A biaxial molecular magnet of spin 4 in a field along its easy axis: bounds from sums of squares

A giant spin has the anisotropy D S_z² + E′(S_x² − S_y²), with D = −1 and E′ = −0.3, so that z is its easy axis and y its hard one. The Zeeman field is (0, 0, 0.8). On the 9 states of S = 4, with [S_x, S_y] = iS_z,
H = −0.3 S_x² + 0.3 S_y² − S_z² − 0.8 S_z.
Bound the lowest eigenvalue E.

Bounds are rounded outwards (lower ones down, upper ones up). Gaps and percentages come from the printed numbers, unless stated otherwise.

A coherent state along the unit vector n has ⟨S_x²⟩ = 14 n_x² + 2, so ⟨H⟩ = −4.2 n_x² + 4.2 n_y² − 14 n_z² − 3.2 n_z − 2. At n = (0, 0, 1), E ≤ −19.200. At the unrounded minimum the curvatures of ⟨H⟩/S are 5.700 and 9.900, so harmonic fluctuations would lower its −19.2000 by (√9.900 − √5.700)²/4, to −19.3440 (uncertified). With m the projection on the unrounded best n, the states m = 3 and 2 lie 7.80 and 13.6 above m = 4, and |⟨4|H|2⟩| ≈ 1.59. Mixing m ≥ 2 gives E ≤ −19.3828 and m ≥ 0 gives E ≤ −19.3884.

Berezin–Lieb. H is an integral over coherent-state projectors, which resolve the identity, of a function found by S_x → 5 n_x and S_x² → 5·5.5 n_x² − 2.5. So E is at least that function's minimum on the sphere. The function is −8.25 n_x² + 8.25 n_y² − 27.5 n_z² − 4 n_z + 2.5. Adding 29.5075 (n² − 1) and completing squares, E ≥ 2.5 − 29.5075 − 2²/2.0075 ≥ −29.001.

Real squares. Adding 1.09 times the Casimir S_x² + S_y² + S_z² = 20 gives H + 21.8 = 0.79 S_x² + 1.39 S_y² + 0.09 S_z² − 0.8 S_z. Completing each square, E ≥ −21.8 − 0.4²/0.09 ≥ −23.578. Equality would need the sharp values S_x = 0, S_y = 0 and S_z ≈ 4.44, against ΔS_x ΔS_y ≥ |⟨S_z⟩|/2 ≈ 2.22.

Complex squares are positive too, and bring in the commutators:
A = 0.7 S_x + 0.8 iS_y, A†A = 0.49 S_x² + 0.64 S_y² − 0.56 S_z.
With 1 times the Casimir,
H + 20 = 0.7 S_x² + 1.3 S_y² − 0.8 S_z = A†A/0.7 + r S_y²,
where r = 1.3 − 0.8²/0.7 ≈ 0.39 > 0. So E ≥ −20 ≥ −20.000.

Diagonalization gives E ≤ −19.388621, which is about 0.189 below the best coherent state's −19.2000. Gaps are shares of that 0.189. The ground state's unrounded moments give ⟨A†A/0.7⟩ ≈ 0.054 and ⟨r S_y²⟩ ≈ 0.56. The harmonic estimate is too high by 24%. The best sums of squares of polynomials of degree d in the spin give these bounds, beside the (uncertified) moments of their dual solutions. Each row has its own certificate, which isn't printed.
d | operators | E ≥ | gap | ⟨S_x²⟩ | ⟨S_y²⟩ | ⟨S_z²⟩ | ⟨S_z⟩ | time
1 | 4 | −20.000000 | 323% | 0.00 | 0.00 | 20.00 | 0.00 | 20 ms
2 | 9 | −19.390402 | 0.94% | 2.73 | 1.44 | 15.84 | 3.96 | 60 ms
3 | 16 | −19.388636 | 0.0079% | 2.73 | 1.45 | 15.83 | 3.97 | 0.1 s
exact | – | −19.388622 | – | 2.73 | 1.45 | 15.83 | 3.97 | –

For other spins, with the linear terms multiplied by S/4, the energy, that scale and each method's gap are below. The row S = 4 uses the figures above, and the others unrounded ones.
S | E ≤ | scale | Berezin–Lieb | real squares | d = 1 | d = 2
2 | −4.917 | 0.117 | 4503% | 1758% | 923% | 7.6%
4 | −19.388 | 0.189 | 5086% | 2217% | 323% | 0.94%
8 | −77.152 | 0.353 | 5176% | 2389% | 0.52% | ≤0.01%
16 | −307.885 | 0.685 | 5186% | 2466% | 0.44% | ≤0.01%